Levels of a sum of two powers in two dimensions, bounded by its classical partition function

In the continuum in two dimensions, H = −∇² + V(r) (ħ = 1, mass ½), with V(r) = r^(5/2) + r. Bound the lowest level E for |m| = 0, 1, 2, 3, 7, 8 and 9, from integrals of the Boltzmann factor e^(−tV). Errors, in brackets, are relative to the kinetic energy.

Bounds are rounded outwards (lower ones down, upper ones up). Errors come from the printed numbers.

Dividing out r^|m| makes each of these levels a ground state in D = 2 + 2|m| dimensions. There the classical partition function is Z = cJ/t^(D/2), with J = ∫r^(D−1) e^(−tV) dr and c = 2^(1−D)/Γ(D/2). Golden–Thompson gives e^(−tE) ≤ Z for every t (Symanzik's bound). One can instead bound the kinetic energy by the density's entropy (log-Sobolev), and then use Gibbs' variational principle. That raises the bound to E ≥ (D ln(e/2) − ln Z)/t, which is exact for an oscillator. For comparison, Hardy's inequality gives E ≥ min[V + 0.25(D − 2)²/r²]. From above, ψ = e^(−tV/2) has the energy ⟨V⟩ + 0.25t²⟨V′²⟩, where V′ = 1 + 2.5r^(3/2). Integrals are enclosed in interval arithmetic, and errors are measured from the middle of a validated node count's interval.

For m = 0, D = 2, c = 1/2 and 2.891229 < E < 2.891230, with a kinetic energy near 1.35.
- Symanzik, at t = 1: J ≈ 0.2267 and ln Z ≈ −2.177, so E ≥ 2.17 (53%).
- Log-Sobolev, at t = 0.74: J ≈ 0.3219574, so tE is at least about 0.613706 + 1.525378, and E ≥ 2.89065 (0.043%).
- The trial state, at t = 0.74: ⟨V⟩ ≈ 1.53845 and ⟨V′²⟩ ≈ 9.929438, so E ≤ 2.8978 (0.49%).

The log-Sobolev bound in the other sectors:
|m| | c | t | J | ln Z | lower
1 | 1/8 | 0.73 | 0.245129 | −2.85599 | 5.5937 (0.053%)
2 | 1/64 | 0.72 | 0.376726 | −4.14961 | 8.3204 (0.066%)
3 | 1/768 | 0.71 | 0.866714 | −5.41687 | 11.0868 (0.069%)
7 | 1/165150720 | 0.68 | 229.085 | −10.40298 | 22.5185 (0.059%)
8 | 1/5284823040 | 0.675 | 1329.48 | −11.65818 | 25.4541 (0.055%)
9 | 1/190253629440 | 0.67 | 8648.63 | −12.90169 | 28.4160 (0.052%)

The other two lower bounds, the trial state's upper bound, and the true level with its uncertified kinetic energy:
|m| | Hardy | Symanzik | trial state | E between | ⟨T⟩
1 | 2.89 (99%) | 4.16 (53%) | 5.5999 (0.17%) | 5.59514 and 5.59515 | 2.73
2 | 5.55 (67%) | 6.14 (53%) | 8.3312 (0.19%) | 8.32313 and 8.32314 | 4.15
3 | 8.25 (51%) | 8.14 (53%) | 11.103 (0.22%) | 11.09070 and 11.09071 | 5.62
7 | 19.5 (26%) | 16.3 (53%) | 22.546 (0.18%) | 22.52534 and 22.52535 | 11.7
8 | 22.4 (23%) | 18.4 (53%) | 25.484 (0.17%) | 25.46138 and 25.46139 | 13.3
9 | 25.3 (21%) | 20.6 (53%) | 28.447 (0.16%) | 28.42377 and 28.42378 | 14.9

Hardy beats Symanzik for |m| = 3, 7, 8 and 9, but never beats log-Sobolev here.